Entropy of a five-state model with exclusions on the square lattice

Each site of the infinite square lattice is in one of the states a, b, c, d, e. Nearest neighbours may not form the pairs bb, cc, cd, ce, dd, de or ee, in either order. All allowed configurations have weight 1. Bound κ = lim Z^(1/N), where Z sums these weights on a rectangle of N sites with free boundaries. The entropy per site is ln κ.

Bounds are rounded outwards (lower ones down, upper ones up). Gaps and percentages come from the printed numbers.

Let λₙ and μₙ be the growth factors of Z per row on an open strip and on a cylinder, with rows of n sites. Building Z column by column instead uses a matrix S that is symmetric, because the weights are mirror symmetric. Rayleigh's principle for S, with half of a strip as trial vector, gives κ^(n−m) ≥ λₙ/λₘ for odd m < n, and tr Sⁿ gives κⁿ ≤ μₙ for even n (Calkin–Wilf).

Each growth factor is the top eigenvalue of a transfer matrix T. Rows equivalent under spatial symmetry, exchanging d with e or exchanging c with d form one class, as do those joined by a slash, which continue alike. Entry (i, j) sums the weights of all rows of class j that can follow one of class i. Rows that are forbidden, or that nothing can follow, are left out.

Strip of 1, on a, b, c: T = [1 1 3; 1 0 3; 1 1 0] has the characteristic factor x³ − x² − 7x − 3, so λ₁ ≈ 3.3539.
Strip of 2, on aa, ab, ac, bc: T = [1 2 6 6; 1 1 6 3; 1 2 3 3; 1 1 3 3] has the characteristic factor x⁴ − 8x³ − 16x² + 6x + 9, so λ₂ ≈ 9.5926. Closing it changes nothing, so μ₂ = λ₂.
Strip of 3, on aaa, aab, aac, aba, abc, aca, acb, bab, bac, bcb, cac/cad, cbc/cbd: T = [1 2 6 1 6 3 6 1 6 3 9 9; 1 1 6 1 6 3 3 0 3 0 9 9; 1 2 3 1 3 3 6 1 3 3 0 0; 1 2 6 0 0 3 6 1 6 3 9 0; 1 2 3 0 0 3 6 1 3 3 0 0; 1 2 6 1 6 0 0 1 6 0 9 9; 1 1 6 1 6 0 0 0 3 0 9 9; 1 0 6 1 6 3 0 0 0 0 9 9; 1 1 3 1 3 3 3 0 3 0 0 0; 1 0 6 1 6 0 0 0 0 0 9 9; 1 2 0 1 0 3 6 1 0 3 0 0; 1 2 0 0 0 3 6 1 0 3 0 0] maps (28, 22, 16, 21, 14, 20, 18, 18, 11, 16, 12, 11) to (780, 605, 450, 576, 387, 564, 491, 496, 308, 436, 327, 306), so 436/16 ≤ λ₃ ≤ 564/20. Numerically, λ₃ ≈ 27.668.
Cylinder of 3, on aaa, aab, aac, abc: T = [1 3 9 18; 1 2 9 12; 1 3 6 12; 1 2 6 9] has the characteristic factor x³ − 19x² − 33x + 9, so μ₃ ≈ 20.582.
Cylinder of 4, on aaaa, aaab, aaac, aabc, abab, abac, abcb, acac/acad, acbc/acbd, bcbc/bcbd: T = [1 4 12 24 2 12 12 18 36 18; 1 3 12 18 1 9 6 18 27 9; 1 4 9 18 2 9 9 9 18 9; 1 3 9 15 1 6 6 9 18 9; 1 2 12 12 1 6 6 18 18 9; 1 3 9 12 1 9 3 9 9 0; 1 2 9 12 1 3 6 9 18 9; 1 4 6 12 2 6 6 9 18 9; 1 3 6 12 1 3 6 9 18 9; 1 2 6 12 1 0 6 9 18 9] maps (54, 41, 35, 31, 34, 23, 28, 29, 27, 26) to (4024, 3049, 2599, 2278, 2510, 1693, 2075, 2155, 2011, 1901), so 1901/26 ≤ μ₄ ≤ 4024/54. Numerically, μ₄ ≈ 74.008.

Each eigenvalue lies between a Rayleigh quotient and the largest ratio (Tv)ᵢ/vᵢ of a positive vector (Collatz–Wielandt), and what follows uses those enclosures unrounded, or the exact values. The table takes the best m, and gives the least gap so far in ln κ over the entropy, Δ ≈ 1.1 per site. The times at n = 3 and 5 include finding μₙ.
n | m | κ ≥ | κ ≤ | gap/Δ | time
2 | 1 | 2.8601 | 3.0972 | 7.2% | <0.01 s
3 | 1 | 2.8721 | – | 6.9% | 0.01 s
4 | 3 | 2.8848 | 2.9331 | 1.5% | 0.02 s
5 | 3 | 2.8853 | – | 1.5% | 0.06 s
6 | 5 | 2.8863 | 2.9071 | 0.65% | 0.4 s
7 | 5 | 2.8865 | – | 0.65% | 0.5 s
8 | 7 | 2.8869 | 2.8982 | 0.36% | 16 s

Parity matters here: μ₃^(1/3) = 2.741 is below κ.

Altogether 1.0601 ≤ ln κ ≤ 1.0641. Averaging each interaction independently, like Pauling, gives κ ≈ 5 × (3/5)² = 1.8000, whose logarithm lies 43% of Δ below the lower bound.